Ising model on the trillium lattice, with J₁, J₃, J₄, J₅ and h

The infinite trillium lattice has sites (2,1,−1), (0,0,0), (−1,2,1), (1,−1,2), repeated with periods (4,0,0), (0,4,0) and (0,0,4), with metric R² = x² + y² + z². Each site has a spin σ = ±1, and H = Σ J σᵢσⱼ − Σ h σᵢ, counting each pair once, with couplings labelled by symmetry class.

class | R² | example | pairs per site
1 | 6 | (2,1,−1) to (0,0,0) | 3
3 | 16 | (0,0,0) to (4,0,0) | 3
4 | 22 | (0,0,0) to (−3,3,2) | 3
5 | 30 | (0,0,0) to (−5,2,1) | 6

Bound the ground-state energy per site, E₀, for (J₁, J₃, J₄, J₅, h) = (3, −3, 1, 2, 11), (20, 6, −3, 4, 34) and (12, −1, −1, −1, 13).

With spatial averages M = ⟨σ⟩ and C = ⟨σᵢσⱼ⟩, the energy per site is E = 3J₁C₁ + 3J₃C₃ + 3J₄C₄ + 6J₅C₅ − hM. An inequality that holds in every state of a small cluster can be averaged over all the cluster's symmetry images. That makes it a linear constraint on these moments in any configuration, periodic or not. Below, a, b, c, … are the values on a cluster's sites, in order, and brackets give the classes of their pairs. Each step adds a constraint that the last optimum violates, and minimizes E again. The steps were picked from a wider search, with the final certificate known.

For (3, −3, 1, 2, 11), E = −11M + 9C₁ − 9C₃ + 3C₄ + 12C₅. Term by term, E ≥ −44 at the moments (M, C₁, C₃, C₄, C₅) = (1, −1, 1, −1, −1).
On the pair a (0,0,0), b (−5,2,1) [in class 5], L₁ = ⟨(1−a)(1−b)⟩ = 1 − 2M + C₅ ≥ 0. It was −2 at the last optimum; now linear programming gives E ≥ −33 at (0, −1, 1, −1, −1).
On the triangle a (4,0,0), b (−1,−2,1), c (1,3,2) [ac in class 4; ab, bc in 5], ⟨(a+b+c)²⟩ = 3 + 2C₄ + 4C₅ ≥ 1, as the sum is odd, so L₂ = 1 + C₄ + 2C₅ ≥ 0. It was −2; now E ≥ −27 at (0, −1, 1, 1, −1).
On (−2,1,−1), (0,0,0), (−1,2,1) [all pairs in class 1], (a+b+c)² ≥ 1 gives L₃ = 1 + 3C₁ ≥ 0. It was −2; now E ≥ −21 at (0, −1/3, 1, 1, −1).
On (0,0,0), (4,0,0), (−1,−2,1) [ac in 1; ab in 3; bc in 5], (b+c−a)² ≥ 1 gives L₄ = 1 − C₁ − C₃ + C₅ ≥ 0. It was −2/3; now E ≥ −62/3 at (1/3, −1/3, 1, −1/3, −1/3).
On a (2,1,−1), b (0,0,0), c (4,0,0), d (−1,−2,1), e (1,3,2) [ab, ac, bd in 1; ae, be in a further class 2, with R² = 14; bc in 3; ad, ce in 4; cd, de in 5], ⟨(a−b+2c+d+e−1)²⟩ = 9 − 8M − 4C₃ + 6C₄ + 6C₅ ≥ 1, so L₅ = 4 − 4M − 2C₃ + 3C₄ + 3C₅ ≥ 0. It was −4/3; now E ≥ −58/3 at (1/3, −1/3, 1, 1/9, −1/3).
On the tetrahedron a (1,−1,2), b (1,3,2), c (4,0,0), d (0,0,0) [da in 1; ab, cd in 3; bc in 4], one of a = b, b = c, c = d, d ≠ a must fail. Their failure rates obey 2(1 − C₃)/2 + (1 − C₄)/2 + (1 + C₁)/2 ≥ 1, or L₆ = 2 + C₁ − 2C₃ − C₄ ≥ 0. It was −4/9; now E ≥ −400/21 at (5/21, −1/3, 17/21, 1/21, −11/21).
On a (1,−1,−2), b (2,1,−1), c (0,0,0), d (4,0,0), e (3,2,1), add these lines, whose means follow the arrows:
  −(c + d) − 2(a + b + e) → −8M
  2(ab + ac + be + de) + bc + bd → 10C₁
  −2cd → −2C₃
  2ae → 2C₄
Over 2⁵ states the least sum is −6, so L₇ = 3 − 4M + 5C₁ − C₃ + C₄ ≥ 0. It was −8/21; now E ≥ −92/5 at (1/5, −1/3, 11/15, 1/5, −3/5).
On (−6,1,−1), (0,0,0), (−1,2,1) [bc in 1; ac in 5; ab in a further class 7′, with R² = 38], (a+b+c)² ≥ 1 gives 1 + C₁ + C₅ + C₇′ ≥ 0. On (0,−4,0), (4,0,0), (−1,2,1) [bc in 5; ab in a further class 6′, with R² = 32; ac in 7′], (b+c−a)² ≥ 1 gives 1 + C₅ − C₆′ − C₇′ ≥ 0. On the tetrahedron a (−4,0,0), b (0,0,0), c (0,4,0), d (1,−1,2) [bd in 1; ab, bc in 3; ad, cd in 5; ac in 6′], ⟨(a−b+c+d−1)²⟩ = 5 − 4M − 2C₁ − 4C₃ + 4C₅ + 2C₆′ ≥ 1, so 2 − 2M − C₁ − 2C₃ + 2C₅ + C₆′ ≥ 0. Adding these three cancels C₆′ and C₇′ and leaves 4 − 2M − 2C₃ + 4C₅ ≥ 0, or L₈ = 2 − M − C₃ + 2C₅ ≥ 0. It was −2/15; now E ≥ −18 at (1/7, −1/3, 17/21, 1/21, −11/21).
The certificate is E + 18 = 2L₂ + 2L₄ + L₆ + 2L₇ + 3L₈, in which no term is negative. From above, a search of periodic cells suggests σ = −1 only where z ≡ 0, 1, 4 mod 7 (28-site cell). Per cell 56 of 84, 8 of 84, 40 of 84 and 128 of 168 pairs are antiparallel, which matches the optimum, so E₀ = −18.
Relative to the ordering energy (a uniformly random configuration’s energy minus this one’s), 18, the gap went 144%, 83%, 50%, 17%, 15%, 7.4%, 5.8%, 2.2%, 0, and dropping one constraint reopens it to 1.2% (L₂), 0.86% (L₄), 4.0% (L₇) or 2.2% (L₈). Dropping just L₆ costs nothing. For general couplings the multipliers are (7J₁ − 2J₃ + 11J₄ + 10J₅ − 4h)/7 on L₂, (26J₄ + 2h − 14J₁ − 20J₃ − 26J₅)/7 on L₄, (7J₁ − 5J₃ − 4J₄ + 4J₅ − 3h)/7 on L₆, (6J₄ + h − 3J₃ − 6J₅)/7 on L₇ and (12J₃ − 24J₄ + 24J₅ + 3h)/7 on L₈. Varying h alone, the proof holds for 4 ≤ h ≤ 40/3. Below 4 the structure is beaten by σ = −1 only where z ≡ 1 mod 2 (4-site cell), with moments (0, −1/3, 1, −1/3, −1/3).

For (20, 6, −3, 4, 34), E = −34M + 60C₁ + 18C₃ − 9C₄ + 24C₅. With L₁ to L₈, E ≥ −71 at (0, −1/3, −1, 1, −1).
On a (1,−1,−2), b (−2,1,−1), c (2,1,−1), d (0,0,0), e (4,0,0), f (−1,2,1), g (3,2,1), add:
  bd + bf + cd + ce + cg + df + eg → 7C₁
  fg → C₃
  −(af + ag) → −2C₄
  bg + ef → 2C₅
  cf + dg − (ab + ae) → 0, in class 2
Over 2⁷ states the least sum is −4, so L₉ = 4 + 7C₁ + C₃ − 2C₄ + 2C₅ ≥ 0. It was −10/3; now E ≥ −178/3 at (5/6, −1/3, −1, 1, 2/3).
On (0,0,0), (4,0,0) [in class 3], L₁₀ = ⟨(1−a)(1−b)⟩ = 1 − 2M + C₃ ≥ 0. It was −5/3; now E ≥ −1061/21 at (5/21, −1/3, −11/21, 1/21, −11/21).
On a (1,−1,−2), b (−2,1,−1), c (2,1,−1), d (0,0,0), e (4,0,0), f (−1,−2,1), g (−1,2,1), k (3,2,1), l (1,3,2), add:
  a − (f + l) − 2(b + c + d) − 3(e + g + k) → −16M
  3ek + 2(bd + bg + cd + ce + ck + dg) + gl + kl → 17C₁
  3gk + 2(bc + de) + fg → 8C₃
  el − (ag + ak) → −C₄
  3(ef + eg) + 2bk + fl → 9C₅
  2(cg + dk) − (ae + af) − 2bf → 0, in class 2
  fk − al → 0, in a further class 6, with R² = 32
Over 2⁹ states the least sum is −11, so L₁₁ = 11 − 16M + 17C₁ + 8C₃ − C₄ + 9C₅ ≥ 0. It was −52/7; now E ≥ −303/8 at (7/16, −1/3, 1/3, 1, 0).
On the sites of L₁₁, add:
  a − (b + c + d + f + l) − 2(e + g + k) → −10M
  2(ce + ek) + bd + bg + cd + ck + dg + gl + kl → 11C₁
  2gk + de + fg → 4C₃
  el − (ag + ak) → −C₄
  2eg + bk + ef + fl → 5C₅
  cg + dk − (ae + af) → 0, in class 2
  fk − al → 0, in class 6
Over 2⁹ states the least sum is −7, so L₁₂ = 7 − 10M + 11C₁ + 4C₃ − C₄ + 5C₅ ≥ 0. It was −17/24; now E ≥ −5359/147 at (13/147, −1/3, 43/147, 47/147, −97/147).
On a (1,−1,−2), b (2,1,−1), c (0,0,0), d (4,0,0), e (−1,−2,1), f (−1,2,1), g (3,2,1), k (1,3,2), l (2,1,3), add:
  −2(a + b + c + d + f + g + k + l) → −16M
  4(bc + bd + bg + cf + dg + fk + gk) + 2(ab + ac + ce + gl + kl) → 38C₁
  7ef + 4(cd + fg) + 2bl → 17C₃
  4dk − 5(af + el) → −6C₄
  11df + 7(al + de) + 2ek → 27C₅
  4(bf + cg + ck) + 2(bk + cl) − 3(dl + fl) − 5(ad + ae) → 0, in class 2
Over 2⁹ states the least sum is −28, so L₁₃ = 28 − 16M + 38C₁ + 17C₃ − 6C₄ + 27C₅ ≥ 0. It was −124/147; now E ≥ −15637/429 at (43/429, −1/3, 85/429, 5/13, −235/429).
The certificate is E + 15637/429 = (250/429)L₃ + (433/143)L₉ + (116/143)L₁₁ + (23/11)L₁₂ + (1/143)L₁₃. Take σ = −1 only where z ≡ 0 mod 3 (12-site cell). Per cell 24 of 36, 8 of 36, 8 of 36 and 48 of 72 pairs are antiparallel, and the moments are (1/3, −1/3, 5/9, 5/9, −1/3), so −15637/429 ≤ E₀ ≤ −103/3. The gap, (433/143)·(4/9) + (116/143)·(8/9) + (1/143)·(64/9) = 908/429, comes from L₉ = 4/9, L₁₁ = 8/9 and L₁₃ = 64/9. The search did not close it.
Relative to the ordering energy, 103/3, the gap went 107%, 73%, 47%, 10%, 6.2%, 6.2%, and dropping one constraint widens it to 7.9% (L₃), 14% (L₉), 8.9% (L₁₁) or 10% (L₁₂). Dropping another loses only 0.017% (L₁₃) of that energy. The simpler choice of σ = −1 only where z ≡ 0, 2, 5 mod 8 (8-site cell) has moments (1/4, −1/3, 1/2, 1/3, 0), so the certificate's nonzero terms are L₉ = 3/2, L₁₁ = 5, L₁₂ = 5/2 and L₁₃ = 107/6, and it lies (433/143)·(3/2) + (116/143)·5 + (23/11)·(5/2) + (1/143)·(107/6) = 11969/858 above the lower bound.

For (12, −1, −1, −1, 13), E = −13M + 36C₁ − 3C₃ − 3C₄ − 6C₅. With L₁ to L₁₃, E ≥ −257/9 at (5/9, −1/3, 1/9, 1, 1).
On (2,1,−1), (0,0,0) [in class 1], L₁₄ = ⟨(1−a)(1−b)⟩ = 1 − 2M + C₁ ≥ 0. It was −4/9; now E ≥ −79/3 at (1/3, −1/3, 1/3, 1, 1).
On the sites of L₄, (a−b+c)² ≥ 1 gives L₁₅ = 1 + C₁ − C₃ − C₅ ≥ 0. It was −2/3; now E ≥ −73/3 at (1/3, −1/3, −1/3, 1, 1).
On (2,1,−1), (0,0,0), (5,−1,2) [ab in 1; ac in 4; bc in 5], (a+b−c)² ≥ 1 gives L₁₆ = 1 + C₁ − C₄ − C₅ ≥ 0. It was −4/3; now E ≥ −61/3 at (1/3, −1/3, 5/9, 5/9, 1/9).
On a (1,−1,−2), b (2,1,−1), c (0,0,0), d (4,0,0), e (0,4,0), f (−1,2,1), g (3,2,1), k (1,3,2), l (2,1,3), add:
  5a − 5(e + f + g + k + l) → −20M
  7ac + 6(dg + ek + gk + gl + kl) + 5(ef + fk) + ab + bc − bg → 48C₁
  5fg − bl − 6cd − 7ce → −9C₃
  6el − 5af − 12ag → −11C₄
  −6al − 12ae → −18C₅
  12eg + 5fl − (be + bk + ck + cl) − 6ad − 7cg → 0, in class 2
  6de − 6ak → 0, in class 6
Over 2⁹ states the least sum is −30, so L₁₇ = 30 − 20M + 48C₁ − 9C₃ − 11C₄ − 18C₅ ≥ 0. It was −52/9; now E ≥ −19 at (1/3, −1/3, −1/3, −1/3, 7/9).
On a (0,0,0), b (4,0,0), c (−1,−2,1), d (−1,2,1), e (1,−1,2) [ac, ad, ae, ce in 1; be, de in 2; ab, cd in 3; bc, bd in 5], ⟨(2a−b+c+d+e−1)²⟩ = 9 − 8M + 14C₁ − 2C₃ − 4C₅ ≥ 1, so L₁₈ = 4 − 4M + 7C₁ − C₃ − 2C₅ ≥ 0. It was −8/9; now E ≥ −611/33 at (1/3, −1/3, 13/33, 13/33, −1/33).
On a (2,1,−1), b (0,0,0), c (4,0,0), d (0,4,0), e (−1,2,1), f (3,2,1), g (1,−1,2), k (1,3,2), l (2,1,3), m (0,0,4), add:
  −(a + c + d + e + g + m) − 2(b + f + k + l) → −14M
  3(af + ek + gl) + 2(ac + cf + de + dk + gm + lm) + ab + be + bg → 24C₁
  −(al + ef + gk) → −3C₃
  −(ck + dl + fm) → −3C₄
  −2(am + ce + dg) → −6C₅
  bf + bk + bl − (ae + ag + eg) → 0, in class 2
Over 2¹⁰ states the least sum is −14, so L₁₉ = 14 − 14M + 24C₁ − 3C₃ − 3C₄ − 6C₅ ≥ 0. It was −28/33; now E ≥ −89/5 at (1/5, −1/3, 7/15, 1/5, 1/5).
The certificate is E + 89/5 = (153/35)L₃ + (3/70)L₁₇ + (3/35)L₁₈ + (59/70)L₁₉. Take σ = −1 only where z ≡ 0, 2 mod 5 (20-site cell). Per cell 40 of 60, 16 of 60, 24 of 60 and 48 of 120 pairs are antiparallel, which matches the optimum, so E₀ = −89/5.
Relative to the ordering energy, 89/5, the gap went 60%, 48%, 37%, 14%, 6.7%, 4.0%, 0, and dropping one constraint reopens it to 29% (L₃), 0.32% (L₁₇), 0.29% (L₁₈) or 4.0% (L₁₉). The simpler choice of σ = −1 only where z ≡ 0, 2, 5 mod 8 (8-site cell) has moments (1/4, −1/3, 1/2, 1/3, 0), so the certificate's nonzero terms are L₁₇ = 5/6 and L₁₈ = 1/6, and it lies (3/70)·(5/6) + (3/35)·(1/6) = 1/20 above the lower bound.

The searches whose results were kept took 3 s.